Where Temple's bound loses for ¹A′, ³A′ and ³A″ in LiHeH⁴⁺ (isosceles triangle with apex angle 120°, R = 2 bohr)

Two electrons move in the continuum around fixed nuclei: Li and He are each a distance R from H, at an angle of 120°, where R = 2. In atomic units Ĥ = h₁ + h₂ + 1/r₁₂, with h = −∇²/2 − 3/r_Li − 1/r_H − 2/r_He. Energies omit the nuclear repulsion, 2/2 + 3/2 + 6/3.464 ≈ 4.232. The point group is Cs, with Li at (1.45, 0, 0), H at (−0.38, −0.79, 0) and He at (−1.99, 0.40, 0). In each of the sectors ¹A′ (totally symmetric), ³A′ and ³A″ (transforming like z), the levels are E₀ ≤ E₁ ≤ …, with each multiplet counted once. How is a trial function's residual spread over kinetic energy, and what does weighting it gain?

Bounds are rounded outwards (lower ones and ρ down, upper ones up), and gaps and percentages come from the printed numbers. Gaps, w and w·m are rounded up, and shares of ‖r‖² down.

Certified lower bounds on the levels of h include −5.586 (1a′), −3.425 (2a′), −2.794 (3a′), −2.206 (4a′), −2.181 (1a″), −1.737 (2a″) and −1.397 (3a″). Their sums bound the levels of Ĥ, as the repulsion is positive. Bazley's projection, 1/r₁₂ ≥ (Q r₁₂ Q)⁻¹ with Q spanned by the pairs of 25 orbitals, restores part of it:

sector | some low configurations without repulsion | Bazley's E₀ ≥ | Bazley's E₁ ≥
¹A′ | (1a′)² −11.172, 1a′ 2a′ −9.011, 1a′ 3a′ −8.380 | −9.612 | −8.697
³A′ | 1a′ 2a′ −9.011, 1a′ 3a′ −8.380, 1a′ 4a′ −7.792 | −8.699 | −7.853
³A″ | 1a′ 1a″ −7.767, 1a′ 2a″ −7.323, 1a′ 3a″ −6.983 | −7.207 | −6.908

For a normalized ψ of K symmetrized correlated Gaussians, λ = ⟨Ĥ⟩ is an upper bound and r = (Ĥ − λ)ψ is the residual. If λ < ρ ≤ E₁, then (Ĥ − E₀)(Ĥ − ρ) ≥ 0, which gives Temple's E₀ ≥ λ − ‖r‖²/(ρ − λ). Even with half its kinetic energy, h is certified to stay above −11.9. So with T the electrons' kinetic energy and any s > 0, Ĥ + c ≥ (T + s)/2 for c = 23.8 + s/2. Dividing the product by Ĥ + c discounts the residual's short wavelengths, and gives the weighted bound E₀ ≥ λ − μ(ρ + c)/(ρ − λ) for a certified μ ≥ 2⟨r|(T + s)⁻¹|r⟩. Both norms are rounded up far enough to cover the rounding of λ.

Both norms come from m(t) = ⟨r|exp(−tT)|r⟩, in which kinetic energies above about 1/t are damped: ‖r‖² = m(0), and μ must be at least 2∫exp(−st)m(t)dt over t > 0. That integrand is convex, so trapezoids overestimate it, and any μ ≥ Σ w·m will do. The weight w is exp(−st) times the lengths of the intervals beside t, with 2/s for the unbounded one. Each sector's first table has m for several bases, and that sum for the largest, all rounded up. Its second compares some smaller bases' gaps with their error, estimated by the height δ of their λ above the best one.

¹A′ has ρ = −8.697, s = 5 and c = 26.3:

t | m, K = 16 | m, K = 64 | m, K = 256 | w | w·m
0 | 7.23 | 1.05 | 0.302 | 2.00×10⁻⁷ | 6.04×10⁻⁸
2×10⁻⁷ | not computed | not computed | 0.0348 | 1.00×10⁻⁶ | 3.48×10⁻⁸
1×10⁻⁶ | not computed | not computed | 0.00446 | 4.80×10⁻⁶ | 2.15×10⁻⁸
5×10⁻⁶ | not computed | 0.0873 | 0.000785 | 1.90×10⁻⁵ | 1.50×10⁻⁸
2×10⁻⁵ | 3.29 | 0.0379 | 0.000335 | 9.50×10⁻⁵ | 3.19×10⁻⁸
0.0001 | 1.16 | 0.0137 | 0.000150 | 0.000480 | 7.20×10⁻⁸
0.0005 | 0.268 | 0.00400 | 6.13×10⁻⁵ | 0.00190 | 1.17×10⁻⁷
0.002 | 0.0905 | 0.00117 | 2.21×10⁻⁵ | 0.00941 | 2.08×10⁻⁷
0.01 | 0.0208 | 0.000273 | 4.69×10⁻⁶ | 0.0457 | 2.15×10⁻⁷
0.05 | 0.00405 | 5.59×10⁻⁵ | 6.62×10⁻⁷ | 0.148 | 9.80×10⁻⁸
0.2 | 0.000895 | 9.40×10⁻⁶ | 8.38×10⁻⁸ | 0.203 | 1.71×10⁻⁸

The sum is at most 8.91×10⁻⁷. With μ = 8.92×10⁻⁷ and λ = −9.4549694 the gap is 8.92×10⁻⁷·17.603/0.7579694 ≤ 0.0000208, against Temple's 0.302/0.7579694 ≤ 0.399. So E₀ ∈ [−9.4549902, −9.4549694].

K | λ | δ | ‖r‖² | μ | Temple gap/δ | weighted gap/δ
2 | −9.256 | 0.199 | 35.8 | 0.398 | 322 | 63
4 | −9.404 | 0.0510 | 23.1 | 0.110 | 641 | 54
16 | −9.4529 | 0.00207 | 7.23 | 0.00412 | 4621 | 46

³A′ has ρ = −7.853, s = 5 and c = 26.3:

t | m, K = 16 | m, K = 64 | m, K = 256 | w | w·m
0 | 7.32 | 1.41 | 0.284 | 1.00×10⁻⁶ | 2.84×10⁻⁷
1×10⁻⁶ | not computed | not computed | 0.0117 | 5.00×10⁻⁶ | 5.85×10⁻⁸
5×10⁻⁶ | not computed | 0.336 | 0.00256 | 1.90×10⁻⁵ | 4.87×10⁻⁸
2×10⁻⁵ | not computed | 0.124 | 0.00113 | 9.50×10⁻⁵ | 1.08×10⁻⁷
0.0001 | 2.30 | 0.0359 | 0.000410 | 0.000480 | 1.97×10⁻⁷
0.0005 | 0.760 | 0.0104 | 0.000147 | 0.00190 | 2.80×10⁻⁷
0.002 | 0.279 | 0.00341 | 5.84×10⁻⁵ | 0.00941 | 5.50×10⁻⁷
0.01 | 0.0727 | 0.000859 | 1.56×10⁻⁵ | 0.0457 | 7.13×10⁻⁷
0.05 | 0.0127 | 0.000193 | 2.69×10⁻⁶ | 0.148 | 3.99×10⁻⁷
0.2 | 0.00248 | 3.20×10⁻⁵ | 3.52×10⁻⁷ | 0.203 | 7.15×10⁻⁸

The sum is at most 2.71×10⁻⁶. With μ = 2.71×10⁻⁶ and λ = −8.6929819 the gap is 2.71×10⁻⁶·18.447/0.8399819 ≤ 0.0000596, against Temple's 0.284/0.8399819 ≤ 0.339. So E₀ ∈ [−8.6930415, −8.6929819].

K | λ | δ | ‖r‖² | μ | Temple gap/δ | weighted gap/δ
2 | −8.244 | 0.449 | 27.6 | 0.595 | 157 | 63
4 | −8.566 | 0.127 | 21.0 | 0.195 | 232 | 40
8 | −8.660 | 0.0330 | 13.7 | 0.0506 | 514 | 35

³A″ has ρ = −6.908, s = 5 and c = 26.3:

t | m, K = 16 | m, K = 64 | m, K = 256 | w | w·m
0 | 5.97 | 1.52 | 0.411 | 5.00×10⁻⁶ | 2.06×10⁻⁶
5×10⁻⁶ | not computed | not computed | 0.0222 | 2.00×10⁻⁵ | 4.44×10⁻⁷
2×10⁻⁵ | not computed | 0.151 | 0.00761 | 9.50×10⁻⁵ | 7.23×10⁻⁷
0.0001 | 1.72 | 0.0439 | 0.00229 | 0.000480 | 1.10×10⁻⁶
0.0005 | 0.615 | 0.0142 | 0.000876 | 0.00190 | 1.67×10⁻⁶
0.002 | 0.240 | 0.00573 | 0.000394 | 0.00941 | 3.71×10⁻⁶
0.01 | 0.0581 | 0.00209 | 0.000131 | 0.0457 | 5.99×10⁻⁶
0.05 | 0.0159 | 0.000525 | 3.34×10⁻⁵ | 0.148 | 4.95×10⁻⁶
0.2 | 0.00340 | 0.000112 | 6.61×10⁻⁶ | 0.203 | 1.35×10⁻⁶

The sum is at most 2.20×10⁻⁵. With μ = 2.20×10⁻⁵ and λ = −7.19476 the gap is 2.20×10⁻⁵·19.392/0.28676 ≤ 0.00149, against Temple's 0.411/0.28676 ≤ 1.44. So E₀ ∈ [−7.19625, −7.19476].

K | λ | δ | ‖r‖² | μ | Temple gap/δ | weighted gap/δ
2 | −6.980 | 0.215 | 23.2 | 0.314 | 1499 | 393
4 | −7.109 | 0.0858 | 16.5 | 0.0966 | 957 | 109
8 | −7.167 | 0.0278 | 9.86 | 0.0369 | 1369 | 99

At most 2.72 m(t) of ‖r‖² can lie at kinetic energies T < 1/t, so the rest lies higher. That share is shown for the largest basis, using a lower bound on its ‖r‖². The table also gives the factors by which the error and the two norms fall as K grows, and the enclosure's width relative to the ionization energy (the ion's ground energy, from a separate trial function, less this level's upper bound: −5.582 + 9.454 = 3.872 for ¹A′, −5.582 + 8.692 = 3.110 for ³A′, −5.582 + 7.194 = 1.612 for ³A″).

sector | share of ‖r‖² | K | δ falls by | μ by | ‖r‖² by | width | seconds for the largest basis
¹A′ | 1 − 2.72·0.00446/0.300 ≥ 95% at T > 1000000 | 2 → 16 | 96 | 97 | 5.0 | 0.00054% | 46
³A′ | 1 − 2.72·0.0117/0.283 ≥ 88% at T > 1000000 | 2 → 8 | 14 | 12 | 2.0 | 0.0019% | 41
³A″ | 1 − 2.72·0.0222/0.410 ≥ 85% at T > 200000 | 2 → 8 | 7.7 | 8.5 | 2.4 | 0.092% | 63